Charge transfer with four strictly correlated electrons on 9 sites of a simple cubic lattice

A finite lattice model has four electrons, at most one per site. The sites are A (0,0,0), B (1,0,0), C (0,1,0), D (6,0,0), E (7,0,0), F (5,0,1), G (6,0,1), H (7,0,1), J (6,0,2). The Coulomb pair energy 60/r is rounded to w = 60, 42, 30, 27, 15, 12, 12, 12, 11, 10, 10, 10, 9, 9, 9, 8, 8 at squared distances r² = 1, 2, 4, 5, 17, 25, 26, 27, 29, 36, 37, 38, 40, 41, 49, 50, 51. For 0 ≤ x ≤ 0.9 the mean occupations are ρ = A 0.3, B 0.3, C 0.4, D 0.3, E x, F 0.9 − x, G 0.6, H 0.5, J 0.7. A plan is a mixture of configurations (lists of occupied sites) with these means, and V(x) is the least mean repulsion of any plan.

The pair energies are
   B  C  D  E  F  G  H  J
A 60 60 10  9 12 10  8  9
B    42 12 10 15 12 10 11
C       10  8 12 10  8  9
D          60 42 60 42 30
E             27 42 60 27
F                60 30 42
G                   60 60
H                      42

Lower bounds. For a potential u on the sites, let c be the least of repulsion minus summed u over the 126 configurations. Averaging over a plan gives V(x) ≥ c + Σ u_i ρ_i(x), a line of slope u_E − u_F. Each u below is optimal at the stated x, and a configuration that attains c is in brackets.
1. At x = 0, u = (0, 7, 0, 41, 18, 56, 89, 39, 52) has c = 145 − 149 = −4 (ADFJ) and Σuρ = 174.1 − 38x, so V ≥ 170.1 − 38x.
2. At x = 0.9, u = (1, 6, 0, 60, 74, 29, 72, 70, 38) has c = 145 − 173 = −28 (ADEJ) and Σuρ = 151 + 45x, so V ≥ 123 + 45x.
3. Lines 1 and 2 cross at x ≈ 0.57, where u = (0, 6, 0, 42, 43, 44, 78, 64, 41) has c = 144 − 150 = −6 (ADFH) and Σuρ = 161.5 − x, so V ≥ 155.5 − x.
4. Lines 1 and 3 cross at x ≈ 0.39, where u = (0, 6, 0, 42, 19, 44, 78, 40, 41) has c = 144 − 126 = 18 (ADFH) and Σuρ = 149.5 − 25x, so V ≥ 167.5 − 25x.
5. Lines 2 and 3 cross at x ≈ 0.71, where u = (1, 6, 0, 72, 74, 41, 84, 70, 38) has c = 191 − 231 = −40 (ADEG) and Σuρ = 172.6 + 33x, so V ≥ 132.6 + 33x.
6. Lines 3 and 5 cross at x ≈ 0.67, where u = (0, 6, 0, 51, 52, 44, 87, 73, 41) has c = 144 − 168 = −24 (ADFH) and Σuρ = 174.1 + 8x, so V ≥ 150.1 + 8x.

Upper bounds. At both ends, and wherever the highest line changes, a plan attains it:
x = 0: 0.3 CFGH + 0.2 AFHJ + 0.1 ADFJ + 0.1 BDFJ + 0.1 BDGJ + 0.1 BFGJ + 0.1 CFGJ costs 0.3·180 + 0.2·143 + 0.1·145 + 0.1·152 + 0.1·185 + 0.1·200 + 0.1·193 = 170.1.
Lines 1 and 4, x = 2.6/13 = 0.2: 0.3 AFHJ + 0.3 BDGJ + 0.2 CEFG + 0.1 CFGH + 0.1 CFHJ costs 0.3·143 + 0.3·185 + 0.2·159 + 0.1·180 + 0.1·143 = 162.5.
Lines 4 and 3, x = 12/24 = 0.5: 0.3 BEGJ + 0.2 ADHJ + 0.2 CEFG + 0.1 AFHJ + 0.1 CDHJ + 0.1 CFGH costs 0.3·162 + 0.2·141 + 0.2·159 + 0.1·143 + 0.1·141 + 0.1·180 = 155.
Lines 3 and 6, x = 5.4/9 = 0.6: 0.3 ADHJ + 0.3 BEGJ + 0.1 CEFG + 0.1 CEFH + 0.1 CEGJ + 0.1 CFGH costs 0.3·141 + 0.3·162 + 0.1·159 + 0.1·145 + 0.1·156 + 0.1·180 = 154.9.
Lines 6 and 5, x = 17.5/25 = 0.7: 0.3 ADHJ + 0.3 BEGJ + 0.1 CEFG + 0.1 CEFH + 0.1 CEGH + 0.1 CEGJ costs 0.3·141 + 0.3·162 + 0.1·159 + 0.1·145 + 0.1·188 + 0.1·156 = 155.7.
Lines 5 and 2, x = 9.6/12 = 0.8: 0.3 BEGJ + 0.2 ADHJ + 0.2 CEGH + 0.1 ADEJ + 0.1 CEFH + 0.1 CEGJ costs 0.3·162 + 0.2·141 + 0.2·188 + 0.1·145 + 0.1·145 + 0.1·156 = 159.
x = 0.9: 0.3 CEGH + 0.2 ADEJ + 0.2 BEGJ + 0.1 ADHJ + 0.1 BEHJ + 0.1 CEGJ costs 0.3·188 + 0.2·145 + 0.2·162 + 0.1·141 + 0.1·160 + 0.1·156 = 163.5.
Mixing neighbouring plans attains it in between, so V is exact throughout. Its greatest sag below its end-to-end chord is 11.43, and relative to that the largest gap was 56% with 2 lines, 22% with 3, 9.8% with 4 and 5.8% with 5.

At a kink two potentials are optimal, so their difference stops a combination of counts n from fluctuating:
x | slope | in every optimal plan
0.2 | −38 → −25 | 13n(F) + 12n(GJ) + 2n(B) + n(AC) = 26, and also n(BF) = 1
0.5 | −25 → −1 | n(EH) = 1
0.6 | −1 → 8 | n(DEGH) = 2
0.7 | 8 → 33 | 25n(E) + 24n(D) + 4n(A) + 3n(BC) = 28, and also n(AE) = 1
0.8 | 33 → 45 | n(DFG) = 1
For any bias b between 8 and 33, V(x) − bx is least at x = 0.7.